A particle in a polyiamond of 24 triangles

·· ▲A ▼B ▲C ▼D ▲E ··
▲F ▼G ▲H ▼I ▲J ▼K ▲L
▼M ▲N ▼O ▲P ▼Q ▲R ▼S
▲T ▼U ▲V ▼W ▲X ·· ··

These equilateral triangles of side 1 are joined along their common edges. Bound the lowest eigenvalue λ₁ of the continuum −∇² with hard walls. How fast do the bounds converge?

Bounds are rounded outwards (lower ones down, upper ones up), and the tabulated levels μ are rounded down. Gaps and errors come from the printed numbers.

The area is 6√3, so Faber–Krahn gives λ₁ ≥ 1.748. Along the three lattice directions, chord lengths ℓ are at most (4, 4, 4) in H, O and P; (4, 4, 3) in G, I, J, K, N, Q and W; (4, 3, 3) in A, C, D, E, F, M, U and V. Each chord costs at least π²/ℓ², |∇ψ|² is 2/3 of the three squared derivatives' sum, and no triangle, listed or not, has a smaller Σ1/ℓ² than the first, so λ₁ ≥ (2π²/3)(1/16 + 1/16 + 1/16) ≥ 1.233.

Crouzeix–Raviart functions are linear on each triangle and match only at edge midpoints. Their lowest level μ obeys μu = 16u − 4s, where s sums u over the other edges of an edge's two triangles. By Collatz–Wielandt, the largest s/u for any positive u on the 29 inner edges bounds μ from below:

edge | u | s | s/u ≤
AB | 17 | 31 + 29 = 60 | 3.530
AG | 31 | 17 + 31 + 60 = 108 | 3.484
BC | 29 | 17 + 29 + 57 = 103 | 3.552
CD | 29 | 29 + 57 + 16 = 102 | 3.518
CI | 57 | 29 + 29 + 74 + 70 = 202 | 3.544
DE | 16 | 29 + 27 = 56 | 3.500
EK | 27 | 16 + 53 + 26 = 95 | 3.519
FG | 31 | 31 + 19 + 60 = 110 | 3.549
FM | 19 | 31 + 35 = 66 | 3.474
GH | 60 | 31 + 31 + 74 + 76 = 212 | 3.534
HI | 74 | 57 + 60 + 76 + 70 = 263 | 3.555
HO | 76 | 60 + 74 + 63 + 73 = 270 | 3.553
IJ | 70 | 57 + 74 + 53 + 65 = 249 | 3.558
JK | 53 | 27 + 70 + 65 + 26 = 188 | 3.548
JQ | 65 | 70 + 53 + 66 + 42 = 231 | 3.554
KL | 26 | 27 + 53 + 12 = 92 | 3.539
LS | 12 | 26 + 16 = 42 | 3.500
MN | 35 | 19 + 63 + 40 = 122 | 3.486
NO | 63 | 76 + 35 + 40 + 73 = 224 | 3.556
NU | 40 | 35 + 63 + 19 + 25 = 142 | 3.550
OP | 73 | 76 + 63 + 66 + 54 = 259 | 3.548
PQ | 66 | 65 + 73 + 54 + 42 = 234 | 3.546
PW | 54 | 73 + 66 + 29 + 24 = 192 | 3.556
QR | 42 | 65 + 66 + 16 = 147 | 3.500
RS | 16 | 12 + 42 = 54 | 3.375
TU | 19 | 40 + 25 = 65 | 3.422
UV | 25 | 40 + 19 + 29 = 88 | 3.520
VW | 29 | 54 + 25 + 24 = 103 | 3.552
WX | 24 | 54 + 29 = 83 | 3.459

So μ ≥ 16 − 4×249/70 = 62/35, from IJ. Liu's bound 1/λ₁ ≤ 1/μ + (0.1893h)² allows for what such functions miss on triangles of side h. With h = 1 it gives λ₁ ≥ 1.665. From above, take a continuous piecewise linear ψ with these values on the lattice with h = 1/2, where dots lie on the wall:

         ·   ·   ·   ·   ·
       ·   6   8   8   5   ·
     ·   8  14  15  13   7   ·
   ·   8  15  19  18  13   7   ·
 ·   5  13  18  19  15  10   4   ·
   ·   8  14  16  13   8   4   ·
     ·   8  11   9   ·   ·   ·
   ·   2   5   5   3   ·
 ·   ·   ·   ·   ·   ·   ·

With Σψ² = 4398 and Σψψ′ = 11531 over neighbouring pairs, λ₁ ≤ 32(13194 − 11531)/(13194 + 11531) ≤ 2.153. On finer meshes, the same two methods give:

h | edges | μ | lower | upper | gap/upper | time
1/2 | 130 | 1.94698 | 1.9136 | 2.1436 | 11% | 8 ms
1/4 | 548 | 1.992507 | 1.98365 | 2.06233 | 3.8% | 20 ms
1/8 | 2248 | 2.01014 | 2.00788 | 2.03631 | 1.4% | 40 ms
1/16 | 9104 | 2.01708 | 2.01651 | 2.02734 | 0.53% | 0.3 s (also bounding λ₂ to λ₅)

Given λ₂ ≥ 4.42 from the last mesh, Lehmann–Goerisch with 1537 quartic functions narrows this to 2.021853 ≤ λ₁ ≤ 2.021895.

Against λ₁ ≈ 2.02187, halving h divides the lower bound's error by 2.83, 2.73 and 2.61 in turn, and the upper bound's by 3.01, 2.80 and 2.64. The widest corner is 300°, where ψ grows as r^(3/5), so the factor should tend to 2^(6/5) = 2.30 rather than 4.